Three proposed lower bounds for 9 electrons (6 up, 3 down) in a 2D trap

In the 2D continuum and in oscillator units, 9 electrons (6 up, 3 down) have H = Σ (pᵢ² + rᵢ²)/2 + Σ 0.3/rᵢⱼ, with 36 pairs. E is the lowest energy.
Test these claims.
(a) Use 1/r ≥ 3/(2·2.3) − r²/(2·2.3³). An antisymmetric state of 9 fermions needs 17 quanta, so E ≥ 1 + 25·√(1 − 2.7/2.3³) + 16.2/2.3.
(b) Use 1/r ≥ 3/(2·2.3) − r²/(2·2.3³) and Σ rᵢⱼ² ≤ 9Σ rᵢ², then fill the softened oscillator: E ≥ 19·√(1 − 2.7/2.3³) + 16.2/2.3.
(c) The oscillator shells give at least 19, and by convexity the classical potential energy is at least 16.2/2.7^(1/3), so E ≥ 19 + 16.2/2.7^(1/3).

Final and intermediate bounds are rounded outwards (lower ones down, upper ones up), with their coefficients rounded in the safe direction. Gaps come from the printed bounds.

1. A determinant. Fill the unit oscillator's orbitals, labelled by right and left circular quanta: (0,0) (1,0) (0,1) (2,0) (1,1) (0,2) for spin up; (0,0) (1,0) (0,1) for spin down. The pair distribution follows from the form factors ⟨a|e^(ik·r)|b⟩, quoted without e^(−x/2), where x = k²/2. Each mode contributes the Laguerre polynomial Lₙ(y) on the diagonal, and the squared modulus (m!/n!)y^(n−m)[Lₘ^(n−m)(y)]² between m < n quanta, with y = x/2.
The diagonal form factors sum to 9 − 5x + x²/2, whose square is 81 − 90x + 34x² − 5x³ + x⁴/4.
Exchange removes the sum of all squared moduli, 6 + 4x² − x³ + x⁴/4 (spin up) and 3 + x² (spin down).
Halving the rest, Σ⟨e^(ik·rᵢⱼ)⟩ = (36 − 45x + 29x²/2 − 2x³)e^(−x). By Fourier transformation, xʲe^(−x) adds to ⟨rˢ⟩ the Gaussian's value times (−s/2)(1 − s/2)…(j − 1 − s/2).
In Σ⟨1/rᵢⱼ⟩ the powers of x count as 1, 1/2, 3/4, 15/8 times √(π/2), which gives (36 − 45/2 + 87/8 − 15/4)·√(π/2) ≤ 25.850.
No particle can lose a quantum, so the centre of mass is in its ground state, and the relative motion has the oscillator energy 10 + 8 = 18, half of it kinetic.

2. The upper bound. Stretching only the relative coordinates by t gives ⟨H⟩ ≤ 1 + 9/t² + 9t² + 7.755/t. At t = 1.1, E ≤ 26.379.

3. A bound that holds. 1/r is convex in r², so 1/r ≥ 3/(2d) − r²/(2d³) for any d > 0, which leaves a solvable oscillator. The sum of rᵢⱼ² is the particle number times the sum of squared distances from the centre of mass, so only the relative modes soften, to a frequency Ω. Here Ω² = 1 − 2.7/d³ and the constant is 16.2/d. Filling shells, the relative modes give at least 18Ω. At and near the optimized d:
d = 2: Ω = √(1 − 2.7/2³) ≥ 0.8139 and E ≥ 1 + 18·0.8139 + 16.2/2 ≥ 23.750
d = 2.3: Ω = √(1 − 2.7/2.3³) ≥ 0.8820 and E ≥ 1 + 18·0.8820 + 16.2/2.3 ≥ 23.919
d = 2.8: Ω = √(1 − 2.7/2.8³) ≥ 0.9364 and E ≥ 1 + 18·0.9364 + 16.2/2.8 ≥ 23.640

4. The claims.
(a) comes to 30.095 (rounded down), and is false: the trial state lies at least 3.716 below it. The spatial function is antisymmetric only within the 6 up and the 3 down, which needs ten quanta.
(b) comes to 23.803 (rounded down), and is sound. It softens the centre of mass too, which step 3 avoids.
(c) comes to 30.633 (rounded down), and is false: the trial state lies at least 4.254 below it. Both numbers use the whole trap.

Result: 23.919 ≤ E ≤ 26.379. Relative to the trial energy's rise above the free level, 26.379 − 19 = 7.379, the gaps are 33.3% (tangent) and 34.9% (claim (b)).